Barta bounds for the 4fφ level of KF²⁷⁺ at R = 1

An electron in ℝ³ has H = −½Δ − 19/r_A − 9/r_B in atomic units, with A and B fixed 1 apart. With ξ = r_A+r_B and η = r_B−r_A, 4fφ is ρ³e^(3iφ)f(ξ)g(η), in cylindrical ρ and φ, where f has no node and g has no node. We enclose its energy E without any integral.

Bounds are rounded outwards (lower ones down, upper ones up). Gaps come from the printed bounds.

The atomic ψ = ρ³e^(3iφ)exp(−(19/4)r_A) has Hψ/ψ = −361/32 − 9/r_B, which has no floor. With both cusps, ρ³e^(3iφ)exp(−(19/4)r_A − (9/4)r_B) has Hψ/ψ = −221/16 − (171/16)cos θ, where AB subtends θ at the electron, so −49/2 ≤ E ≤ −25/8.

For E = −2p², 2r_Ar_B(H−E) acts on fg as the sum of
X = −(ξ²−1)∂² − 8ξ∂ + p²(ξ²−1) − 28ξ and Y = −(1−η²)∂² + 8η∂ + p²(1−η²) − 10η.
X's lowest eigenvalue α and Y's lowest β grow with p and cancel at 4fφ, so α + β ≥ 0 at some p proves E ≥ −2p². By Barta's inequality they lie within the ranges of Xf/f and Yg/g for positive trial functions.

From below, take p = 3.08, t = (ξ−1)/(ξ+1) in [0,1), and f = (ξ+1)^(0.55) e^(−3.08ξ)h(t). Then Xf/f has the term (6.16×4.55 − 28)ξ ≥ 0.028, and the rest is −5.588 − 1.9525t − [t(1−t)²h″ + (4 − 13.22t − 3.1t²)h′]/h. Put h = exp(∫v dt) with v = 0.13. That makes the rest
−6.108 − 0.2508t + 0.4368t² − 0.0169t³,
whose turning and end values are −6.1080 at t = 0, −6.1444 at 0.29 and −5.9389 at 1. Adding the ξ term's 0.028, α ≥ −6.117.
Put g = exp(∫v dη) with v = 1.38 + 0.91η. Then Yg/g = 9.4864 − 10η − 9.4864η² − (1−η²)(2.8144 + 2.5116η + 0.8281η²) + 8η(1.38 + 0.91η)
= 6.672 − 1.4716η − 0.2201η² + 2.5116η³ + 0.8281η⁴,
whose turning and end values are 6.2400 at η = −1, 7.0950 at −0.46, 6.2265 at 0.43 and 8.3200 at 1. So β ≥ 6.226, α + β ≥ 0.109, and E ≥ −2(3.08)² ≥ −18.98. Here and below, coefficients are shown rounded, but each step and value uses the exact ones.

From above, take p = 3.045, and f = (ξ+1)^(0.59) e^(−3.045ξ)h(t). Then Xf/f has the term (6.09×4.59 − 28)ξ ≤ −0.0469, and the rest is −5.9531 − 2.1181t − [t(1−t)²h″ + (4 − 13t − 3.18t²)h′]/h. Put h = exp(∫v dt) with v = 0.13. That makes the rest
−6.4731 − 0.445t + 0.4472t² − 0.0169t³,
whose turning and end values are −6.4731 at t = 0, −6.5860 at 0.51 and −6.4878 at 1. Adding the ξ term's −0.0469, α ≤ −6.520.
Put g = exp(∫v dη) with v = 1.57 + 0.49η. Then Yg/g = 9.2720 − 10η − 9.2720η² − (1−η²)(2.9549 + 1.5386η + 0.2401η²) + 8η(1.57 + 0.49η)
= 6.3171 + 1.0214η − 2.6372η² + 1.5386η³ + 0.2401η⁴,
whose turning and end values are 1.3600 at η = −1, 6.4326 at 0.25, 6.3241 at 0.73 and 6.4800 at 1. So β ≤ 6.480, α + β ≤ −0.04, and E ≤ −2(3.045)² ≤ −18.54.

At p = 3.08, α's floor −6.117 becomes −7.52 without the coefficient 0.13. At p = 3.08, β's floor 6.226 becomes −2.72 without the coefficient 1.38 and −1.04 without the coefficient 0.91. Without (ξ+1)^(0.55), Xf/f would fall like −3.36ξ and give no bound.

Tuning p and the polynomials in the two exponents, of the listed degrees in t and η, gives these bounds on E. It starts from a fit to the finite-difference results below. The slack is how far the floors lie under α and β at the true p.
degrees | lower | upper | gap/(−E) | slack under α, β | time
0, 0 | −38.1 | −14.8 | 124% | 1, 16 | 4 ms
0, 1 | −24.6 | −18.0 | 35% | 1, 6 | 30 ms
1, 2 | −18.90 | −18.61 | 1.5% | 0.004, 0.3 | 80 ms
1, 3 | −18.751 | −18.686 | 0.35% | 0.004, 0.02 | 70 ms
2, 4 | −18.7385 | −18.7352 | 0.018% | 0.0005, 0.001 | 80 ms
3, 6 | −18.737649 | −18.737560 | 0.00047% | 2×10⁻⁶, 7×10⁻⁵ | 0.2 s
4, 8 | −18.7376075 | −18.7375997 | 4.2×10⁻⁵% | <10⁻⁶, 7×10⁻⁶ | 0.3 s

Finite differences, uncertified, give E ≈ −18.7376 and α = −β ≈ −6.394. At degree 2, the best Yg/g touches its floor at −1.00 (weight 0.07) and 0.43 (weight 0.93), the weights being the Lagrange multipliers of the search for the highest floor. As a distribution these have ⟨η⟩ = 0.33 and ⟨η²⟩ = 0.24, against the true 0.33 and 0.20.